Raising a lower bound with dressed operators: one C–H σ bond and three empty orbitals of methyllithium

Methyllithium (CH₃Li, SMILES [Li]C). Its heavy atoms lie along y. Bond lengths in Å: C–H4 1.09. We keep 2 electrons in 5 atom-centred combinations of RHF/cc-pVDZ orbitals, and freeze the other 10. They are 1 = sp(C→H4), 2 = s(H4), 3 = sp(Li), 4 = p(Li), 5 = p′(Li).

Let a_p and b_p remove an up and a down electron from orbital p, and E_pq = a_p†a_q + b_p†b_q. Then H = Σ h_pq E_pq + ½ Σ (pq|rs) (E_pq E_rs − δ_qr E_ps) is defined by these rounded integrals, with h_pq = h_qp and (pq|rs) = (qp|rs) = (rs|pq). Any others are set to zero. That can drop small repulsion integrals, apart from their mean field, which we add to h. With that and the rounding, this H is only a model of the active space. Energies are in millihartree.
h11 = −816, h22 = −786, h33 = −249, h44 = −264, h55 = −267, h12 = −433, h13 = 15, h14 = 23, h15 = −40, h23 = 38, h24 = 11, h25 = −19, h35 = −2, h45 = 5
(11|11) = 786, (11|22) = 494, (11|33) = 152, (11|44) = 190, (11|55) = 188, (22|22) = 811, (22|33) = 133, (22|44) = 163, (22|55) = 165, (33|33) = 264, (33|44) = 200, (33|55) = 200, (44|44) = 213, (44|55) = 191, (55|55) = 214
(12|12) = 15, (34|34) = 23, (35|35) = 22, (45|45) = 12
(11|13) = −8, (11|14) = 4, (11|15) = −7, (11|23) = −8, (11|35) = 2, (22|12) = 23, (22|13) = −7, (22|23) = −12, (22|34) = −2, (22|35) = 3, (22|45) = −2, (33|23) = 6, (33|25) = −3, (44|15) = 2, (55|15) = 2

E₀ is the lowest energy of this finite-basis H for 2 electrons with total spin 0. ⟨H⟩ is linear in the moments γ_pq = ⟨E_pq⟩ and Γ(pq|rs) = ⟨E_pq E_rs⟩ − δ_qr γ_ps, the spin-free one- and two-electron reduced density matrices (RDMs). As H is real, we can take the state to be real, with γ_pq = γ_qp and Γ(pq|rs) = Γ(rs|pq) = Γ(qp|sr). Minimizing ⟨H⟩ over all values of the moments that meet a chosen set of necessary conditions is a semidefinite program, and gives a lower bound (the variational 2-RDM method, or bootstrap).

Our operators are the excitations E_pq, the triplet excitations M_pq = √6 b_p†a_q, the singlet pairs S_pq = b_q a_p + b_p a_q, the triplet pairs T_pq = √6 a_q a_p, the hole pairs S† and T†, and c_p = √2 a_p and c†. The square roots only clear fractions. Averaging a state over all directions of its spin leaves γ and Γ unchanged, so we always do so, for trial states too. Then γ and Γ determine the averages of our operators' products. Normal ordering gives
⟨E_pq†E_rs⟩ = δ_pr γ_qs + Γ(qp|rs)
⟨S_pq†S_rs⟩ = Γ(pr|qs) + Γ(ps|qr)
For holes, add 2δ_pq w_rs + 2δ_rs w_pq − δ_ps w_rq − δ_rq w_ps to each Γ(pq|rs), where w = δ − γ.

The N-representability conditions that we impose are:
- Sum rules, two for the number of electrons and one for the total spin: Σ γ_pp = 2, Σ_r Γ(pq|rr) = γ_pq and Σ_r Γ(pr|rq) = γ_pq.
- Box bounds: 0 ≤ γ_pp ≤ 2, 0 ≤ Γ(pp|qq) ≤ 4, and any other γ is within ±1 and Γ within ±2.
- ⟨A†A⟩ ≥ 0 for each single operator A above.
- The square O†O has ⟨O†O⟩ ≥ 0 for every real combination O of the operators in a chosen basis, so that their moment matrix ⟨A†B⟩ is positive semidefinite. It has a block for each type of operator, and the constant 1 counts as type E. Complete blocks give the P (S, T), Q (S†, T†) and G (E, M) conditions. With only two electrons, P alone would already be exact.

This H is small enough to diagonalize, so we do that first. To make a trial state, we take the main kets of the exact lowest state, and optimize and round their amplitudes. This trial state, which we don't normalize, gives an upper bound. In its kets, pq creates the singlet pair a_p†b_q† + a_q†b_p†, and pp creates a_p†b_p†.
ψ = 500|12⟩ + 450|11⟩ + 388|22⟩ + 62|15⟩ + 59|25⟩ − 36|13⟩ − 36|14⟩ − 34|24⟩ − 33|23⟩ + 5|55⟩ − 4|35⟩ − 3|45⟩ + 2|34⟩
Its energy is U ≈ −1813.008, and its correlation energy, counted from the determinant of its most occupied natural orbitals, is 13.2. The orbitals hold 1.05, 0.93, 0.01, 0.01 and 0.02 electrons, each rounded separately. By the gap we mean U minus the lower bound, and by a gain or loss a rise or fall of the lower bound. We also solve with complete blocks beforehand, and use that bound and E₀ to judge our progress and decide when to stop.

We start with the operators that come nearest to annihilating ψ, those whose ⟨A†A⟩ in ψ is under 0.1 times its average over all states with this number and spin:
Block E: all but the constant, E11, E12, E21, E22, E31, E32, E41, E42, E51 and E52
Block M: all but M11, M12, M21, M22, M31, M32, M41, M42, M51 and M52
Block S: all but S11, S12, S15, S22 and S25
Block T†: T12†
Block c: c3, c4, c5
The bound is then −2351.

The solver's cost grows with the size of the moment matrix, so here we add dressed operators: fixed combinations of up to 8 terms, each of which takes only one row. To find candidates, we take the matrix that each block would have if it were complete, as 1 − θ times its value at the minimizer plus θ times its value in ψ. We search it for small submatrices with a negative eigenvalue, and round the lowest eigenvectors of the most promising. There are three ways to use each: imposing only its own square, adding it to the basis as one operator, so that it can mix with the others in its block, and adding each of its terms separately. Each way includes the one before. At each step we try each candidate as one operator, and keep the one that gains most. Afterwards we compare the three ways for the winner and a random sample of the others. Choices are made before rounding, and ties or very near ties are broken arbitrarily. Gains, losses and computed bounds follow from the rounded gaps, so a very small gain or loss shows as zero. Moments, matrix entries, weights and other diagnostics are each rounded from unrounded values, so they can disagree in the last digits, or show as zero when small. Numbers are computed in floating point unless they are called proved. Proved bounds are rounded outwards, and the windows between them come from the printed numbers, as do percentages. By the minimizer we mean the optimal moments, taken near their analytic centre if they aren't unique.

The dual solution is a certificate: it writes ⟨H⟩ as the bound plus nonnegative terms, such as weighted squares. A term's slack is its value in ψ, so the slacks add up to the gap and show where the bound, or ψ, falls short. In a tight certificate, an operator's square can therefore have a large weight only if the operator nearly annihilates ψ. A certificate's split into squares isn't unique, so squares that we quote in different places can come from different splits.

Step 1. The gap is 538. We try 30 candidates, and show 5.
Slack in each block or other part of the certificate, leaving out any that rounds to zero: box bounds 473, single operators 63, E 1, M 1.
The off-diagonal moments that lower the minimizer's energy most, relative to ψ, are γ23 = −1 (−0.07 in ψ; coefficient 76 in ⟨H⟩, counting every term with this moment), γ15 = 1 (0.13 in ψ; coefficient −80 in ⟨H⟩) and Γ(12|22) = −1 (0.44 in ψ; coefficient 46 in ⟨H⟩).
The minimizer has Γ(12|12) = −2 (0.40 in ψ; coefficient 15 in ⟨H⟩), γ11 = 1, γ22 = 1, Γ(11|11) = 0 and Γ(22|22) = 0. For O = S11† + S22†,
⟨O†O⟩ = [4 − 4γ11 + 2Γ(11|11)] + [4 − 4γ22 + 2Γ(22|22)] + 4Γ(12|12) = 0.00 + 0.00 − 8.00 = −8.00, against 3.3 in ψ.
θ | O | ⟨O†O⟩ | in ψ | gain from its square | as one operator | as separate terms
0.7 | M21 − 0.9 M23 + 0.8 M11 + 0.7 M13 − 0.7 M22 + 0.4 M51 | −51 | 0.8 | 5 | 125 | 280
0 | S11† + S22† | −8.0 | 3.3 | 30 | 30 | 30
0.7 | T12† − 0.3 T14† + 0.3 T15† | −3.1 | 0.24 | 37 | 42 | 57
0 | c3 + c4 − c5 + 0.8 c1 + 0.8 c2 | −7.0 | 1.7 | 89 | 138 | 242
0.7 | c1† + c2† − 0.3 c4† + 0.3 c5† | −2.0 | 0.20 | 97 | 97 | 120
We keep c3 + c4 − c5 + 0.8 c1 + 0.8 c2. Since c5 takes an electron from the nearly empty p′(Li), it nearly annihilates ψ, and its square averages to only 0.017 there.

Step 2. The gap is 400. We try 26 candidates, and show 5.
Slack by part: box bounds 337, single operators 61, c 2.
Terms with most slack, taking at most one from each block: 46(2 − Γ(11|12)) has 68; 42(1 − γ15) has 36; 15(2 + Γ(12|12)) has 36.
The minimizer has Γ(11|12) = 2 (0.51 in ψ; coefficient 0 in ⟨H⟩), Γ(11|11) = 0, Γ(11|22) = 0.93 and Γ(12|21) = 0.93. For O = S11 − 0.8 S12,
⟨O†O⟩ = 2Γ(11|11) + 0.64[Γ(11|22) + Γ(12|21)] − 3.2Γ(11|12) = 0.00 + 1.19 − 6.40 = −5.21, against 0.01 in ψ.
θ | O | ⟨O†O⟩ | in ψ | gain from its square | as one operator | as separate terms
0 | E13 − 0.9 E11 + 0.8 E12 | −12 | 0.1 | 38 | 151 | 203
0 | S11 − 0.8 S12 | −5.2 | 0.01 | 74 | 93 | 163
0 | S11 − S13 − 0.9 S12 | −21 | <0.1 | 24 | 91 | 163
0 | S22† + 0.8 S11† − 0.6 S23† − 0.4 S13† | −12 | 2.8 | 10 | 10 | 45
0 | T12† − 0.5 T13† + 0.5 T24† + 0.4 T14† − 0.4 T23† − 0.3 T25† | −11 | 0.2 | 53 | 53 | 80
We keep E13 − 0.9 E11 + 0.8 E12. The operator E12 − 0.9 E11 takes an electron from the antibonding combination of s(H4) and sp(C→H4), φ2 − 0.9φ1 (where φ_p is orbital p), which holds only 0.016 electrons. So its square averages to only 0.050 in ψ, against 1.5 for E12 alone.

Step 3. The gap is 249.2. We try 28 candidates, and show 6.
Off the diagonal, the energy is lowered most by γ23 = −1 (−0.07 in ψ; coefficient 76 in ⟨H⟩), γ15 = 1 (0.13 in ψ; coefficient −80 in ⟨H⟩) and γ14 = −1 (−0.08 in ψ; coefficient 46 in ⟨H⟩).
The minimizer has Γ(12|12) = −2 (0.40 in ψ; coefficient 15 in ⟨H⟩), Γ(22|24) = 2 (−0.03 in ψ; coefficient 0 in ⟨H⟩), Γ(11|11) = 0, Γ(12|14) = 0, Γ(22|22) = 0, Γ(22|44) = 0.01 and Γ(24|42) = 0.01. For O = S22 + 0.7 S11 − 0.7 S24,
⟨O†O⟩ = 2Γ(22|22) + 0.98Γ(11|11) + 0.49[Γ(22|44) + Γ(24|42)] + 2.8Γ(12|12) − 2.8Γ(22|24) − 1.96Γ(12|14) = 0.00 + 0.00 + 0.01 − 5.60 − 5.60 + 0.00 = −11.19, against 2.4 in ψ.
θ | O | ⟨O†O⟩ | in ψ | gain from its square | as one operator | as separate terms
0.7 | M12 − 0.8 M14 + 0.7 M13 + 0.7 M15 − 0.6 M11 + 0.5 M22 | −46 | 0.1 | 21.9 | 57.8 | 193.2
0.7 | M12 + 0.9 M13 − 0.9 M14 − 0.8 M11 | −34 | <0.1 | 15.4 | 145.8 | 193.2
0 | S22 − 0.6 S12 + 0.6 S23 − 0.6 S24 + 0.6 S25 + 0.5 S11 | −24 | 0.6 | 21.1 | 57.4 | 232.5
0 | S22 + 0.7 S11 − 0.7 S24 | −11 | 2.4 | 19.3 | 39.7 | 74.6
0.7 | S15† − S22† − 0.8 S12† | −11 | 0.8 | 19.1 | 19.1 | 20.1
0 | T12† − 0.8 T13† − 0.7 T23† | −7.2 | 0.20 | 12.2 | 12.3 | 12.3
We keep M12 + 0.9 M13 − 0.9 M14 − 0.8 M11. The operator M11 − 1.1 M12 takes an electron from the antibonding combination of sp(C→H4) and s(H4), φ1 − 1.1φ2, which holds only 0.016 electrons. So its square averages to only 0.037 in ψ, against 1.8 for M11 alone.

Step 4. The gap is 103.4. We try 17 candidates, and show 4.
Off the diagonal, the energy is lowered most by Γ(12|12) = −2 (0.40 in ψ; coefficient 15 in ⟨H⟩).
θ | O | ⟨O†O⟩ | in ψ | gain from its square | as one operator | as separate terms
0.7 | E12 + 0.9 E21 − 0.6 E11 − 0.5 E22 − 0.6 | −3.1 | 0.14 | 26.0 | 27.8 | 93.5
0.7 | E12 + E21 − 1.6 | −3.4 | 0.27 | 25.3 | 28.3 | 93.5
0.7 | M12 − M21 − 0.5 M11 + 0.5 M22 | −14 | 0.8 | 36.3 | 41.1 | 100.4
0.7 | S11 + S22 − 0.8 S12 | −10 | 0.9 | 36.2 | 36.2 | 102.5
We keep M12 − M21 − 0.5 M11 + 0.5 M22. The operator M22 − 0.9 M21 takes an electron from the antibonding combination of s(H4) and sp(C→H4), φ2 − 0.9φ1, which holds only 0.016 electrons. So its square averages to only 0.062 in ψ, against 1.7 for M22 alone.

Step 5. The gap is 62.3. We try 15 candidates, and show 4.
Terms with most slack: the square of S22 with weight 30 has 21; 56Γ(22|22) has 19.
Off the diagonal, the energy is lowered most by Γ(12|22) = 0.36 (0.44 in ψ; coefficient 46 in ⟨H⟩).
The minimizer has Γ(11|22) = 0.88 (0.57 in ψ) and Γ(22|22) = 0 (0.34 in ψ). For A = E11, B = E22, C = E12 and D = E21,
⟨A†A⟩ = γ11 + Γ(11|11) = 1.27
⟨A†B⟩ = Γ(11|22) = 0.88, ⟨B†B⟩ = γ22 + Γ(22|22) = 0.90
⟨A†C⟩ = γ12 + Γ(11|12) = 1.51, ⟨B†C⟩ = Γ(12|22) = 0.36, ⟨C†C⟩ = γ22 + Γ(12|21) = 1.78
⟨A†D⟩ = Γ(11|12) = 0.57, ⟨B†D⟩ = γ12 + Γ(12|22) = 1.29, ⟨C†D⟩ = Γ(12|12) = 0.39, ⟨D†D⟩ = γ11 + Γ(12|21) = 1.97
So O = A − B − 0.6C + 0.4D has ⟨O†O⟩ = −0.78, against 0.28 in ψ.
θ | O | ⟨O†O⟩ | in ψ | gain from its square | as one operator | as separate terms
0 | E11 − E22 − 0.6 E12 + 0.4 E21 | −0.78 | 0.28 | 22.0 | 34.8 | 59.2
0 | E11 − 0.6 E12 − 0.6 E22 | −0.38 | 0.36 | 12.5 | 21.1 | 54.5
0 | M12 + 0.8 M21 − 0.2 M15 | −1.5 | 0.07 | 36.6 | 59.3 | 59.3
0 | T12† + 0.12 T15† − 0.07 T13† − 0.07 T14† | −0.0019 | 0.0018 | 0.1 | 0.1 | 0.1
We keep M12 + 0.8 M21 − 0.2 M15. To see why M12 and M21 go together, note that M12|22⟩ = −M21|11⟩. These kets have amplitudes 388 and 450 in ψ, so they cancel in M12 + 0.86 M21. Its square averages to 0.072 in ψ, against 1.1 for M12 alone.

If a square averages to −v at the minimizer, forcing it up to zero should raise the bound by about kv²/2, where k is its stiffness. A new operator often gains more than that, since it allows other squares too. One extra solve gives the stiffness of every square: 1/k = gᵀ(∇²Φ)⁻¹g, where g is the gradient of that average with respect to the independent moments, and Φ = −μ Σ log det is the interior-point solver's barrier, summed over the blocks and scalar inequalities, at the central path's point with μ = gap/200. These estimates can be a poor guide, so we leave them out at steps where box bounds account for much of the gap, and out of a step's table if that has an estimate far above the gap.

Step 6. The gap is 2.976. We try 14 candidates, and show 5.
Terms with most slack: the square of M21 + 0.86 M12 + 0.59 M55 + 0.57 M44 + … with weight 83 has 1.4; the square of E11 − 0.89 E12 − 0.55 E44 − 0.43 E15 + … with weight 38 has 1.1.
Off the diagonal, the energy is lowered most by γ15 = 0.149 (0.132 in ψ; coefficient −80 in ⟨H⟩), γ23 = −0.081 (−0.071 in ψ; coefficient 76 in ⟨H⟩) and γ25 = 0.139 (0.124 in ψ; coefficient −38 in ⟨H⟩).
The minimizer has Γ(22|22) = 0.319 (0.343 in ψ), Γ(11|22) = 0.572, Γ(12|21) = 0.572 and Γ(12|22) = 0.439. For O = S22 − 0.8 S12,
⟨O†O⟩ = 2Γ(22|22) + 0.64[Γ(11|22) + Γ(12|21)] − 3.2Γ(12|22) = 0.638 + 0.732 − 1.405 = −0.035, against 0.0007 in ψ.
θ | O | ⟨O†O⟩ | in ψ | k | kv²/2 | gain from its square | as one operator | as separate terms
0 | M12 + 0.9 M21 − 0.3 M55 + 0.2 M52 − 0.1 M32 − 0.1 M42 | −0.069 | 0.010 | 630 | 1.5 | 1.703 | 2.666 | 2.699
0 | M12 + 0.9 M21 − 0.1 M32 + 0.1 M52 | −0.033 | 0.022 | 1400 | 0.76 | 0.705 | 2.550 | 2.628
0.7 | M12 + 0.9 M21 − 0.3 M55 + 0.2 M45 + 0.2 M52 − 0.1 M42 − 0.07 M31 | −0.072 | 0.0059 | 650 | 1.7 | 2.030 | 2.710 | 2.748
0 | S22 − 0.8 S12 | −0.035 | 0.0007 | 2700 | 1.7 | 2.323 | 2.723 | 2.751
0 | T12 + T23 | −0.0051 | 0 | 240 | 0.003 | 0.007 | 0.007 | 0.007
We keep S22 − 0.8 S12. The operator S12 − 1.1 S22 takes an electron from the antibonding combination of sp(C→H4) and s(H4), φ1 − 1.1φ2, which holds only 0.016 electrons. So its square averages to only 0.024 in ψ, against 1.1 for S12 alone.

With 6 dressed operators, the bound is −1813.261 and the gap is 0.253. We stop here, because the gap meets our target of 0.272. We did try 18 more candidates, which would have gained up to 0.198, but we leave them out. The operators' squares alone would leave a gap of 365, and their separate terms (10 new operators) would leave 0.186.
For comparison, a greedy search with up to 6 plain operators picks these, with the gap after each: the constant → 322; S11 and S12 → 197.2; S22 → 65.1; M21 → 31.5; M11 → 0.154.

Completing every block, which gives all of P, Q and G, would leave a gap of 0.017. Adding the T1 and T2 conditions as well, ⟨O†O + OO†⟩ ≥ 0 for every cubic O, would leave 0.017.

The sum-of-squares certificate for the conditions that we chose, rounded to rational numbers and verified in exact arithmetic, proves E₀ ≥ −1813.261. These are some of its main squares:
weight | operator | slack
118 | c5 + 0.42 c3 − 0.39 c4 − 0.07 c1 + … | 0.005
104 | M55 + 0.99 M44 + 0.97 M33 + 0.89 M21 + … | 0.045
65 | M23 − 0.44 M25 + 0.39 M21 + 0.37 M24 + … | 0.074
51 | M25 − 0.48 M15 − 0.46 M21 − 0.18 M13 + … | 0.017
37 | M21 + 0.97 M33 − 0.9 M14 + 0.87 M11 + … | 0.061
26 | M15 + 0.87 M44 + 0.85 M21 + 0.72 M33 + … | 0.015
The operator c5 + 1.8 c3 takes an electron from the combination of orbitals φ5 + 1.8φ3, which holds only 0.000 electrons. So its square averages to only 0.00007 in ψ, against 0.017 for c5 alone.

With the trial state, we have proved −1813.261 ≤ E₀ ≤ −1813.008, a window of 0.253, or 1.9% of ψ's correlation energy. Our earlier diagonalization gave E₀ ≈ −1813.025, so the lower bound is off by 0.236 and the upper by 0.017.